7 repelling beads joined by 11 springs

Classical beads a to g move in three dimensions. Each of the springs ab, ac, ae, af, ag, bc, cd, cg, de, ef, fg has the energy r²/2, and each of the 21 pairs of beads adds 1/r², r being their distance. Springs can cross. Enclose the lowest energy E₀.

Bounds are rounded outwards (lower ones down, upper ones up), the best c down, and energies in other dimensions up. Gaps come from the printed bounds.

For any w > 0, 1/r² ≥ m(w) − wr²/2 with m = √(2w), and equality at w = 2/r⁴. Giving each pair a weight w leaves Σ m(w) plus a quadratic form in the positions, with the matrix Ω = L − L(w), where L is the springs' graph Laplacian and L(w) that of the weights. So Ω ⪰ 0 proves E₀ ≥ Σ m(w).

Equal weights. The degrees are 5, 2, 4, 2, 3, 3, 3, and det(λ − L) = λ(λ² − 6λ + 7)(λ⁴ − 16λ³ + 90λ² − 208λ + 166). Its lowest nonzero root, 1.5858, must cover the eigenvalue 7w of L(w), so w = 0.2265 (rounded down) and E₀ ≥ 14.13.

Paths. There are 11, 10 pairs at graph distances D = 1, 2. Try w = c/D⁴. By Cauchy–Schwarz a pair's r² is at most D times the sum of r² along a shortest path, so it loads each spring there by c/D³, shared equally among such paths. The loads, divided by c, are
cd: 1 + 3/8 = 1.375
ab ae: 1 + (5/2)/8 = 1.3125
cg de: 1 + 2/8 = 1.25
ac af bc ef: 1 + (3/2)/8 = 1.1875
ag fg: 1 + 1/8 = 1.125
Loads up to 1 keep Ω ⪰ 0, so c ≈ 0.7273. The unrounded c gives m ≈ 1.2060, 0.3015 and E₀ ≥ 16.28. Testing Ω directly allows c = 0.8241, for 17.33.

Free weights. E is convex in the Gram matrix of the beads, so its minimum in 6 dimensions is easy to find, and its unrounded distances give the best w, here rounded down.
pairs | D | r | w | m
ab | 1 | 1.306 | 0.687 | 1.1722
ac | 1 | 1.203 | 0.955 | 1.3820
ae | 1 | 1.315 | 0.668 | 1.1559
af | 1 | 1.227 | 0.883 | 1.3289
ag | 1 | 1.211 | 0.929 | 1.3631
bc | 1 | 1.265 | 0.781 | 1.2498
cd | 1 | 1.365 | 0.575 | 1.0724
cg | 1 | 1.333 | 0.632 | 1.1243
de | 1 | 1.320 | 0.658 | 1.1472
ef | 1 | 1.269 | 0.772 | 1.2426
fg | 1 | 1.268 | 0.773 | 1.2434
ad | 2 | 1.844 | 0.172 | 0.5865
bd | 2 | 2.296 | 0.072 | 0.3795
be | 2 | 2.386 | 0.0616 | 0.3510
bf | 2 | 2.513 | 0.0501 | 0.3165
bg | 2 | 1.984 | 0.129 | 0.5079
ce | 2 | 1.812 | 0.185 | 0.6083
cf | 2 | 2.043 | 0.114 | 0.4775
df | 2 | 2.267 | 0.0757 | 0.3891
dg | 2 | 2.205 | 0.0846 | 0.4113
eg | 2 | 1.931 | 0.143 | 0.5348
Ω has the diagonal 0.706, 0.219, 0.758, 0.363, 0.512, 0.332, 0.309, and exact elimination finds only the positive pivots 0.706, 0.08, 0.05, 0.03, 0.005, 0.005. So E₀ ≥ 18.044. Weights of 14 digits (<0.01 s) give 18.055084, and with the best of 150 descents in 3D,
18.055084 ≤ E₀ ≤ 18.055085.

Relative to the upper bound, the gap is 22% with equal weights, 9.8% with paths, 4.0% with the best c and under 0.0001% with free weights. The relaxed optimum spans 3 dimensions (numerically), with Σx² = 4.29, 3.46, 1.37 along its principal axes. The best energies found in 1D (28.1138) and in 2D (18.7329) obey the same bound.